The dipole moment μ_z of VO₂⁺ from density matrices under an energy cap

VO₂⁺ lies in the yz plane, with z pointing from V along the bisector of its two equal bonds. It has V–O = 1.54 Å and ∠OVO = 106°. Ĥ is the Coulomb Hamiltonian of 8 electrons (30 more are frozen) in 8 orbitals: 1a₂² 3b₁² 9a₁² 6b₂² of Hartree–Fock (RHF) in def2-TZVP, and the lowest 4 of the 6 virtual combinations closest to the MINAO space. Its rounded integrals define a finite-basis problem, not the continuum one. Energies are in mEh, with totals counted from E(RHF) = −1092.219 Eh. The Fock levels are 1a₂ −805 (66% on O), 3b₁ −780 (79% on O), 9a₁ −777 (77% on O), 6b₂ −740 (99% on O), 10a₁ −250 (88% on V), 4b₁ −201 (79% on V), 11a₁ −171 (80% on V) and 2a₂ −166 (66% on V). Percentages are uncertified weights of orbitals on sets of like atoms and, below, of vectors in excitations i → a of the RHF determinant (only the largest are listed).

ψ is the lowest of 468 ¹A₁ states (in C₂v), and A is the dipole moment μ_z, Σqz over all charges q, about the centre of nuclear charge (in D). Operators are projected on these states. Enclose ⟨A⟩ in ψ by semidefinite programs over the 319 elements of the one- and two-electron density matrices, given the electron number N, the spin S and an upper bound U on the energy. Bounds are rounded outwards. Widths are taken from the printed bounds; other table entries, intermediate steps and diagnostics use unrounded values.

The one-electron matrix of A has the rounded eigenvalues −2.58, −2.47, −2.4, −2.34, 1.73, 1.77, 1.83, 2.39, and the frozen electrons add 7.64. Filling the unrounded ones from either end with 4 pairs gives A₋ = −12 ≤ A ≤ A₊ = 23.1. Shell by shell, RHF gives 7.636 (frozen electrons) − 2×1.144 (1a₂) − 2×1.801 (3b₁) − 2×1.752 (9a₁) − 2×2.344 (6b₂) ≈ −6.45. Every state has ⟨O†O⟩ ≥ 0 for O ~ aa (D), a†a† (Q) and a†a (G), and ⟨O†O + OO†⟩ ≥ 0 for aaa (T1) and a†aa (T2). For O ~ a†a that keep its spin and spatial symmetry, the eigenstate ψ also obeys 5 Brillouin equations ⟨[Ĥ, O]⟩ = 0 (B) and, being the lowest, stability, ⟨[O†, [Ĥ, O]]⟩ ≥ 0 (St). So ⟨A⟩ lies between the extremes of A over all density matrices that pass these tests and have ⟨Ĥ⟩ ≤ U; no gap is needed. With U = −128.80, from full CI, verified dual solutions give these intervals, whose widths are in units of 1.05, the distance from RHF's −6.45 to the uncertified true −5.40:
conditions | largest block | seconds | energy ≥ | ⟨A⟩ | width
D and occupations ≤ 2 | 13 | 0.15 | −3177 | [−12.0, 8.6] | 20
DQ | 13 | 0.16 | −788 | [−8.1, 7.6] | 15
DQG | 18 | 0.43 | −140 | [−6.2, −4.3] | 1.8
DQG + B | 18 | 0.44 | −140 | [−5.66, −4.77] | 0.85
DQG + T1 + T2 | 132 | 8.2 | −130.2 | [−5.70, −5.06] | 0.61
DQG + T1 + T2 + B | 132 | 9.4 | −130.2 | [−5.52, −5.22] | 0.29

B removes 53% of the DQG width. It cannot raise the energy bound, since the relaxed set is closed under orbital rotations. T1 and T2 take the distance from that bound to U from 11.2 to 1.4, for which a square-root law predicts a width of 1.9×√(1.4/11.2) ≈ 0.67; it is 0.64. Keeping occupations between 0 and 2, DQG + B gives [−5.8, −4.5] without D, [−5.8, −4.6] without Q and [−6.0, 7.5] without G.

On states of this N and S, with the squares O†O sorted by O's spin, the DQG certificates read, with rounded multipliers, A + 6.2 ⪰ 0.0416(U − Ĥ) + squares, whose mean in ψ includes 77% from singlet G, 7.0% from singlet D and 5.6% from triplet G; and −4.3 − A ⪰ 0.0414(U − Ĥ) + squares, whose mean in ψ includes 88% from singlet G, 4.2% from singlet D and 3.6% from singlet Q. DQG's extreme one-electron density matrices (uncertified) differ most in:
element | of A | at the minimum | in ψ | at the maximum
1a₂–2a₂ | 2.06 | −0.058 | 0.027 | 0.095
3b₁–4b₁ | 1.47 | 0.040 | 0.108 | 0.154
4b₁ | 1.17 | 0.097 | 0.115 | 0.179
3b₁ | −1.8 | 1.903 | 1.878 | 1.823
The minimum has |⟨[Ĥ, O]⟩| = 170 for the rotation of 1a₂ into 2a₂, and a violated doublet T2 condition, led by a†(1a₂) a(3b₁) a(2a₂). The maximum has |⟨[Ĥ, O]⟩| = 170 for the rotation of 1a₂ into 2a₂, and a violated doublet T2 condition, led by a†(1a₂) a(3b₁) a(2a₂).

Looser caps give these intervals, beside the extremes over genuine states under the same cap:
cap U | all ¹A₁ states (uncertified) | DQG | DQG + B | DQG + B + St
none | – | [−12.0, 23.1] | [−10.0, 23.1] | [−7.1, 11.9]
0 (RHF) | [−8.4, −2.4] | [−8.5, −2.0] | [−6.5, −2.9] | [−6.5, −2.9]
−110.6 (CISD) | [−6.5, −4.3] | [−6.8, −3.8] | [−5.9, −4.4] | [−5.9, −4.4]
−128.80 (full CI) | [−5.413, −5.388] | [−6.2, −4.3] | [−5.66, −4.77] | [−5.66, −4.77]

Under the RHF and CISD caps, DQG + B gives a narrower interval than perfect knowledge of which density matrices belong to states would. With no cap, B and St leave 54% of DQG's interval, and B alone 94%. The RHF value, −6.446, is first excluded by DQG, and DQG + T1 + T2 + B proves that correlation in this space raises ⟨A⟩ by 0.92 to 1.23 D. ⟨A⟩ is negative, as DQG is the first to prove.